Weighted clusters for the spin-1/2 XXZ model on the staggered dimer square lattice, J = (1, 0.6, 0.8), Δ = 0.5

Spins 1/2 sit on the infinite staggered dimer square lattice. Its 2D cell has two sites (A1, A2), and A2(−1,1) is A2 shifted by (−1,1) cells. Each cell's four bonds form three symmetry classes:
class 1, J₁ = 1: A1–A2 (making dimers)
class 2, J₂ = 0.6: A1–A2(−1,1) (making dimers)
class 3, J₃ = 0.8: A1–A2(−1,0), A1–A2(0,1) (making chains)
H = Σ J (SˣᵢSˣⱼ + SʸᵢSʸⱼ + Δ SᶻᵢSᶻⱼ) counts each bond once, with Δ = 0.5 and ħ = 1. Bound the ground-state energy per site, e.

Bounds are rounded outwards (lower ones down, upper ones up). Unless stated otherwise, gaps and percentages come from the printed numbers.

Let t₁, t₂, t₃ be the means of ⟨SˣSˣ + SʸSʸ⟩ over each class and z₁, z₂, z₃ those of ⟨SᶻSᶻ⟩ over each class. Then e = 0.5 t₁ + 0.3 t₂ + 0.8 t₃ + 0.25 z₁ + 0.15 z₂ + 0.4 z₃. One bond splits by its total Sᶻ, with levels −0.625, 0.375, 0.125 in class 1; −0.375, 0.225, 0.075 in class 2; −0.5, 0.3, 0.1 in class 3. Term by term, e ≥ −(1/2) × 0.625 − (1/2) × 0.375 − 0.5 = −1.0000.

Any state bounds e from above. These repeat a unit along the given cell vectors, perhaps with commuting or disjoint gates on top, so that interval arithmetic can evaluate them on the infinite lattice.
optimized unit | repeated by | e ≤
two unentangled spins | (1,0) (0,1) | −0.4 + 10⁻⁶
two spins with 4 commuting gates exp(−iθSᶻSᶻ), one a bond, in local axes | (1,0) (0,1) | −0.4707
one 16-site cluster | (3,−2) (1,2) | −0.4593
one 16-site cluster joined by three 4-site gates | (3,−2) (1,2) | −0.4761

For Anderson's cluster bound, spread one cell's total couplings, 1 for t₁, 0.6 for t₂, 1.6 for t₃, 0.5 for z₁, 0.3 for z₂ and 0.8 for z₃, over the matching terms in a cluster, to make an operator W. Averaged over its symmetry copies, ⟨W⟩ = 2e in the ground state, so e ≥ λ/2 for its lowest eigenvalue λ. The weights can be tuned, and other terms added with weights that cancel over equivalent places, since neither changes that average. These are six of 50 clusters tried with tuned weights, each the best trade-off of bound and simplicity in its size range, except V, picked as a weaker contrast:
I, A1 with its four neighbours: A1, A2(−1,1), A2, A2(−1,0), A2(0,1)
II, a class-3 bond with its six neighbours: A1, A2(−1,0), A1(0,−1), A2(−1,1), A2, A1(−1,0), A2(0,1), A1(−1,−1)
III, A1 with its four neighbours and five further sites: A1, A2(−1,1), A2, A1(−1,1), A2(−1,0), A2(0,1), A1(−1,0), A1(0,1), A1(1,0), A1(0,−1)
IV, A1 with its four neighbours and seven further sites: A1, A2(−1,1), A2, A1(−1,1), A2(−1,0), A2(0,1), A1(−1,0), A1(0,1), A1(1,0), A1(0,−1), A1(1,1), A1(−1,−1)
V, a class-1 bond with its six neighbours and four further sites: A1, A2, A1(1,−1), A2(−1,1), A1(1,0), A1(0,−1), A2(−1,0), A2(0,1), A1(1,1), A1(−1,−1), A2(1,1), A2(−1,−1)
VI, A1 with its four neighbours and nine further sites: A1, A2(−1,1), A2, A1(−1,1), A2(−1,0), A2(0,1), A1(−1,0), A1(0,1), A1(1,0), A1(0,−1), A1(1,1), A1(−1,−1), A2(−2,0), A2(0,2)

The table has certified lower bounds on e, with the number of free weights in brackets. The gap is from a row's best bound to the best trial state's energy, relative to that energy's magnitude, 0.4761.
cluster | sites | bonds by class | equal weights | tuned weights | added pair terms | added four-site terms | gap | seconds
I | 5 | 1+1+2 | −0.5474 | none free | −0.5473 (2) | none free | 15% | <0.1
II | 8 | 2+2+5 | −0.5571 | −0.5255 (4) | −0.5243 (10) | −0.5243 (35) | 10% | 0.5
III | 10 | 4+3+6 | −0.5403 | −0.5157 (10) | −0.5103 (28) | not run | 7.2% | 0.8
IV | 12 | 4+3+8 | −0.5248 | −0.5069 (12) | −0.5019 (44) | not run | 5.4% | 3
V | 12 | 3+4+8 | −0.5647 | −0.5219 (6) | −0.5095 (14) | not run | 7.0% | 3
VI | 14 | 4+5+10 | −0.5405 | −0.5047 (16) | −0.4980 (66) | not run | 4.6% | 39
On VI, tuned weights close 56% of the gap from −0.5405 and added pair terms 10%.

Number the sites of IV from 1 to 12. Each row's terms share its weight evenly.
for | terms | equal weight | mean in a ground state of that W | tuned weight
t₁ | 1–3 | 0.25 | −0.293 | 0.54
t₁ | 2–4 | 0.25 | −0.354 | 0.15
t₁ | 5–7, 6–8 | 0.5 | −0.312 | 0.31
t₂ | 1–2 | 0.2 | −0.239 | 0.5
t₂ | 5–10, 6–9 | 0.4 | −0.277 | 0.1
t₃ | 1–5, 1–6 | 0.4 | −0.245 | 1.32
t₃ | 2–7, 2–8 | 0.4 | −0.265 | 0.05
t₃ | 3–9, 3–10 | 0.4 | −0.309 | 0.04
t₃ | 5–12, 6–11 | 0.4 | −0.314 | 0.19
z₁ | 1–3 | 0.125 | −0.081 | 0.18
z₁ | 2–4 | 0.125 | −0.117 | 0.06
z₁ | 5–7, 6–8 | 0.25 | −0.087 | 0.26
z₂ | 1–2 | 0.1 | −0.046 | 0.04
z₂ | 5–10, 6–9 | 0.2 | −0.064 | 0.26
z₃ | 1–5, 1–6 | 0.2 | −0.047 | −0.02
z₃ | 2–7, 2–8 | 0.2 | −0.059 | 0.32
z₃ | 3–9, 3–10 | 0.2 | −0.092 | 0.23
z₃ | 5–12, 6–11 | 0.2 | −0.082 | 0.27
Equal weights let t₃ be −0.314 on 5–12 but −0.245 on the equivalent 1–5. Tuning gives these two terms the weights 0.095 and 0.66, and both means become −0.274 in a mixture of the tuned W's lowest states. For total Sᶻ = 0, 1, 2, 3, 4, W's lowest levels are −1.0136, −1.0137, −1.0094, −0.9137, −0.6977, and no other sector goes below the least of them. With these rounded weights, interval Cholesky factorization proves W ≥ −1.0138, so e ≥ −0.5069.

That optimum still tells apart operators that the lattice makes equivalent. Added terms equalize the sets (a), (b) and (c) in turn, each the best of up to four tried, using nine of the 32 further free weights.
set | added terms | mean just before its turn | weight
(a) | SˣSˣ + SʸSʸ on 1–7, 1–8 | 0.222 | 0
(a) | SˣSˣ + SʸSʸ on 1–9, 1–10 | 0.211 | −0.19
(a) | SˣSˣ + SʸSʸ on 2–5, 2–6 | 0.214 | −0.15
(a) | SˣSˣ + SʸSʸ on 3–5, 3–6 | 0.227 | −0.01
(a) | SˣSˣ + SʸSʸ on 4–7, 4–8 | 0.235 | 0.08
(a) | SˣSˣ + SʸSʸ on 7–12, 8–11 | 0.240 | 0.17
(a) | SˣSˣ + SʸSʸ on 9–11, 10–12 | 0.242 | 0.1
(b) | SˣSˣ + SʸSʸ on 1–4 | 0.218 | −0.07
(b) | SˣSˣ + SʸSʸ on 2–3 | 0.217 | −0.06
(b) | SˣSˣ + SʸSʸ on 7–10, 8–9 | 0.233 | 0.13
(c) | Sᶻ₃Sᶻ₇, Sᶻ₃Sᶻ₈ | −0.026 | −0.05
(c) | Sᶻ₄Sᶻ₅, Sᶻ₄Sᶻ₆ | −0.006 | 0.05
The 18 earlier weights are now 0.24, 0.17, 0.59, 0.25, 0.35, 1.2, 0.08, −0.11, 0.43, 0.41, 0.01, 0.08, 0.23, 0.07, 0.17, 0.29, 0.21, 0.13. With this rounding, W ≥ −1.0078, so e ≥ −0.5039, a gain of 0.003. With unrounded weights, the three steps bring 75%, 15% and 10% of the gain. The table's −0.5019 comes from a separate certificate, with all 44 free weights tuned to seven decimals.

The best lower bound is the table's entry for VI with added pair terms, whose certificate isn't printed. So −0.4980 ≤ e ≤ −0.4761, which is 0.0761 to 0.0980 below the unentangled state's −0.4. Quantum Monte Carlo on 968 sites at temperature 1/40 gives an uncertified −0.4824 ± 0.0002, 71% of the way from the lower bound to the upper.
uncertified mean | optimum of cluster VI | best trial state | difference × coefficient in e
t₁ | −0.3057 | −0.2994 | 0.0032
t₂ | −0.2535 | −0.2371 | 0.0049
t₃ | −0.2715 | −0.2610 | 0.0084
z₁ | −0.0831 | −0.0785 | 0.0012
z₂ | −0.0451 | −0.0355 | 0.0014
z₃ | −0.0608 | −0.0539 | 0.0028
The last column adds up to 0.0219, which is cluster VI's gap.

Retuning cluster IV, without added terms, at other values of Δ gives these bounds, beside some of its uncertified means:
Δ | e ≥ | z₁ | z₂ | z₃
−0.1 | −0.4517 | −0.06 | −0.04 | −0.04
0.1 | −0.4681 | −0.07 | −0.04 | −0.05
0.3 | −0.4864 | −0.08 | −0.04 | −0.06
0.7 | −0.5303 | −0.10 | −0.06 | −0.07
0.9 | −0.5588 | −0.12 | −0.08 | −0.09
1.3 | −0.6483 | −0.19 | −0.16 | −0.17
Used as a trial state at another Δ, the original ground state has energy e + (0.5 z₁ + 0.3 z₂ + 0.8 z₃)(Δ − 0.5), which can't be below that row's bound. Since e ≤ −0.4761, Δ = 0.9 gives 0.5 z₁ + 0.3 z₂ + 0.8 z₃ ≥ (−0.5588 + 0.4761)/0.4 ≥ −0.207 and Δ = −0.1 gives 0.5 z₁ + 0.3 z₂ + 0.8 z₃ ≤ (−0.4517 + 0.4761)/(−0.6) ≤ −0.040.